14 free fermions in a polyomino of 16 squares

· · A B ·
· C D E ·
F G H I J
K L M N O
· P · · ·

A to P are unit squares. Spinless fermions fill the lowest 14 levels λₙ of the continuum −∇² in their union, which has hard walls. Bound each level and the total energy. Is Weyl's two-term formula a bound?

Bounds are rounded outwards (lower ones down, upper ones up). Gaps and percentages come from the printed numbers.

With area 16, the Li–Yau bound on the sum is 2π×14²/16 ≥ 76.96. Cutting the region into rectangles, and freeing each side that isn't entirely wall, lowers every level. A rectangle's levels are π² times the sum of (half-waves/length)² along x and y:

piece | size | hard on | levels/π²
ABDE | 2×2 | right, top | (1/4)² + (1/4)² = 1/8; (1/4)² + (3/4)² = 5/8; (3/4)² + (1/4)² = 5/8; (3/4)² + (3/4)² = 9/8; too high: (1/4)² + (5/4)² = 13/8
CGL | 1×3 | top | 0 + (1/6)² = 1/36; 0 + (1/2)² = 1/4; 0 + (5/6)² = 25/36; 1 + (1/6)² = 37/36; too high: 1 + (1/2)² = 5/4
FK | 1×2 | left, bottom, top | (1/2)² + (1/2)² = 1/2; too high: (1/2)² + 1 = 5/4
HIJMNO | 3×2 | right, bottom | (1/6)² + (1/4)² = 13/144; (1/2)² + (1/4)² = 5/16; (1/6)² + (3/4)² = 85/144; (5/6)² + (1/4)² = 109/144; (1/2)² + (3/4)² = 13/16; too high: (5/6)² + (3/4)² = 181/144
P | 1×1 | left, right, bottom | too high: 1 + (1/2)² = 5/4

Hard partitions raise every level:

piece | size | levels/π²
ABDE | 2×2 | (1/2)² + (1/2)² = 1/2; (1/2)² + 1 = 5/4; 1 + (1/2)² = 5/4; 1 + 1 = 2; too high: (1/2)² + (3/2)² = 5/2
C, P | 1×1 | 1 + 1 = 2; too high: 1 + 2² = 5
FGHIJKLMNO | 5×2 | (1/5)² + (1/2)² = 29/100; (2/5)² + (1/2)² = 41/100; (3/5)² + (1/2)² = 61/100; (4/5)² + (1/2)² = 89/100; (1/5)² + 1 = 26/25; (2/5)² + 1 = 29/25; 1 + (1/2)² = 5/4; (3/5)² + 1 = 34/25; (4/5)² + 1 = 41/25; (6/5)² + (1/2)² = 169/100; 1 + 1 = 2; too high: (7/5)² + (1/2)² = 221/100

Crouzeix–Raviart levels μₙ on triangles of diameter at most h give 1/λₙ ≤ 1/μₙ + (0.1893h)² (Liu). This proves λ₁₇ ≥ 16.9, which lets the Lehmann–Goerisch method turn 16 piecewise polynomial Ritz functions into lower bounds. Level by level, there are four lower bounds and two upper ones:

n | ≥ cut | ≥ enclosing 5×5 box | ≥ Liu | ≥ Lehmann | ≤ Ritz | ≤ partitioned
1 | 0.27 | 0.78 | 1.58 | 1.59387 | 1.59388 | 2.87
2 | 0.89 | 1.97 | 3.26 | 3.28947 | 3.28949 | 4.05
3 | 1.23 | 1.97 | 3.79 | 3.81581 | 3.81583 | 4.94
4 | 2.46 | 3.15 | 5.50 | 5.54170 | 5.54172 | 6.03
5 | 3.08 | 3.94 | 6.24 | 6.29974 | 6.29976 | 8.79
6 | 4.93 | 3.94 | 7.32 | 7.38714 | 7.38716 | 10.27
7 | 5.82 | 5.13 | 8.63 | 8.74146 | 8.74151 | 11.45
8 | 6.16 | 5.13 | 9.27 | 9.39581 | 9.39588 | 12.34
9 | 6.16 | 6.71 | 10.78 | 10.91101 | 10.91108 | 12.34
10 | 6.85 | 6.71 | 11.41 | 11.53115 | 11.53123 | 12.34
11 | 7.47 | 7.10 | 12.11 | 12.28743 | 12.28755 | 13.43
12 | 8.01 | 7.89 | 12.65 | 12.80946 | 12.80956 | 16.19
13 | 10.14 | 7.89 | 14.09 | 14.32197 | 14.32221 | 16.68
14 | 11.10 | 9.86 | 15.23 | 15.45936 | 15.45975 | 19.74

Below, bracketing sums the cut and partitioned columns, and the finer Liu row and the last row sum theirs. The other rows are separate runs. Rows with a polynomial degree use Lehmann–Goerisch and Ritz, on meshes that are plain or graded towards the re-entrant corners. Liu's totals are compared with the last upper bound.

method | size | total ≥ | total ≤ | gap/upper | time
bracketing | 5 and 4 pieces | 74 | 152 | 51% | –
Liu, h = 0.50 | 364 edges | 105.4 | – | 15% | 50 ms
Liu, h = 0.13 | 6064 edges | 121.8 | – | 1.3% | 0.6 s
degree 2 | 109 functions | no bound, as Ritz value 16 is 17.66 | 128.4 | – | 6 ms
degree 3 | 259 functions | 119.9 | 124.0 | 3.3% | 20 ms
degree 3, graded | 769 functions | 122.2 | 123.6 | 1.1% | 50 ms
degree 5, graded | 3651 functions | 123.3853 | 123.3867 | 0.0011% | 0.3 s

With perimeter 20, Weyl's (16λ − 20√λ)/(4π) = n − 1/2 gives 2.28, 3.52, 4.66, 5.74, 6.79, 7.81, 8.82, 9.80, 10.8, 11.7, 12.7, 13.7, 14.6, 15.5. It is over 0.6% too high for n = 1, 2, 3, 4, 5, 6, 7, 8, 10, 11, 12 and 13 and over 0.6% too low for n = 9, so it bounds the levels from neither side. Its total is 128.